Three strictly correlated electrons in a dot of 13 squares

In the continuous plane, the density ρ is constant on unit squares, listed with their lowest corners: A (2,0) 0.1, B (3,0) 0.1, C (4,0) 0.1, D (3,1) 0.2, E (2,2) 0.2, F (3,2) 0.2, G (4,2) 0.2, H (0,3) 0.3, J (1,3) 0.3, K (2,3) 0.3, L (3,3) 0.3, M (2,4) 0.4, P (3,4) 0.3. Pairs at distance d repel with w = 1/d. V is the least mean repulsion of any plan, a joint distribution of the 3 positions with density ρ.

Bounds on V are rounded outwards (lower ones down, upper ones up). Gaps come from the printed numbers.

With ∫rρ = (8.3, 9.3) and ∫r²ρ = 60.20, the mean d² of a pair is at most (60.20 − 155.38/3) ≈ 8.41, which would need a fixed centre of mass. As w is falling and convex in d², V ≥ 1.034.

A plan on cell centres becomes a continuous one, with the same distances, when all particles slide together across their cells. This one gives V ≤ 1.293:
probability | cells | d² | repulsion, rounded
0.1 | AJL | 10, 10, 4 | 0.3162 + 0.3162 + 0.5000 = 1.1324
0.1 | BJL | 13, 9, 4 | 0.2774 + 0.3333 + 0.5000 = 1.1107
0.1 | CJL | 18, 10, 4 | 0.2357 + 0.3162 + 0.5000 = 1.0519
0.2 | DKP | 5, 9, 2 | 0.4472 + 0.3333 + 0.7071 = 1.4876
0.2 | EGM | 4, 4, 8 | 0.5000 + 0.5000 + 0.3536 = 1.3536
0.2 | FHM | 10, 5, 5 | 0.3162 + 0.4472 + 0.4472 = 1.2106
0.1 | HKP | 4, 10, 2 | 0.5000 + 0.3162 + 0.7071 = 1.5233

For a lower bound, take any plan and round each coordinate up or down at random, independently and without bias, to a mesh of spacing h. That adds a variance of h²/6 on average, so if w″ ≤ κ the repulsion rises by at most κh²/6 for each pair and axis, or κh² in all. Lowering 1/d to (3c² − d²)/(2c³) for d < c makes κ = 2/c³. Whatever the plan, each cell's weight goes equally to its corners, giving node occupations m. So for any potential u on the nodes, the rounded plan costs at least the mesh bound, Σmu + min(repulsion − Σu), minimized over all their configurations. For h = 1 and c = 2.5, with an optimal u rounded:
y = 0, x = 2, 3, 4, 5: m = 0.025, 0.05, 0.05, 0.025; u = 0.069, 0.092, 0.061, 0
y = 1, x = 2, 3, 4, 5: m = 0.025, 0.1, 0.1, 0.025; u = 0.197, 0.246, 0.197, 0.095
y = 2, x = 2, 3, 4, 5: m = 0.05, 0.15, 0.15, 0.05; u = 0.367, 0.446, 0.363, 0.21
y = 3, x = 0, 1, 2, 3, 4, 5: m = 0.075, 0.15, 0.2, 0.25, 0.175, 0.05; u = 0.16, 0.319, 0.519, 0.582, 0.466, 0.266
y = 4, x = 0, 1, 2, 3, 4: m = 0.075, 0.15, 0.25, 0.325, 0.15; u = 0.126, 0.311, 0.488, 0.533, 0.427
y = 5, x = 2, 3, 4: m = 0.1, 0.175, 0.075; u = 0.35, 0.36, 0.286
Rounded down, Σmu is 1.15 and the minimum is −0.058, with particles at (3, 0), (3, 4) and (3, 4).

Finer meshes, with upper bounds from sliding plans across cells of side h (the best of which stands for V in gap/V), give
h | nodes | c | mesh bound | κh², rounded up | V ≥ | V ≤ | gap/V | time
1 | 26 | 2.5 | 1.092 | 0.128 | 0.964 | 1.293 | 27% | 0.02 s
1/2 | 77 | 2.2 | 1.155 | 0.047 | 1.108 | 1.221 | 9.4% | 0.07 s
1/3 | 154 | 2.1 | 1.170 | 0.024 | 1.146 | 1.210 | 5.3% | 0.3 s
1/4 | 257 | 2 | 1.181 | 0.016 | 1.165 | 1.207 | 3.5% | 2 s
1/6 | 541 | 1.9 | 1.1902 | 0.0081 | 1.1821 | 1.2038 | 1.8% | 19 s

Averages over the finest plan (uncertified):
one electron in | the others' centre | nearest neighbour
A, around (2.5, 0.5) | (2.9, 3.7) | 3.0
B, around (3.5, 0.5) | (2.7, 3.8) | 3.1
C, around (4.5, 0.5) | (2.5, 3.8) | 3.2
D, around (3.5, 1.5) | (2.6, 3.9) | 2.4
E, around (2.5, 2.5) | (3.1, 3.7) | 2.0
F, around (3.5, 2.5) | (1.8, 3.8) | 2.0
G, around (4.5, 2.5) | (2.1, 3.7) | 2.3
H, around (0.5, 3.5) | (3.3, 3.2) | 2.4
J, around (1.5, 3.5) | (3.5, 2.7) | 2.0
K, around (2.5, 3.5) | (3.0, 2.9) | 2.0
L, around (3.5, 3.5) | (2.5, 2.4) | 1.9
M, around (2.5, 4.5) | (3.0, 2.4) | 1.9
P, around (3.5, 4.5) | (2.4, 2.7) | 2.0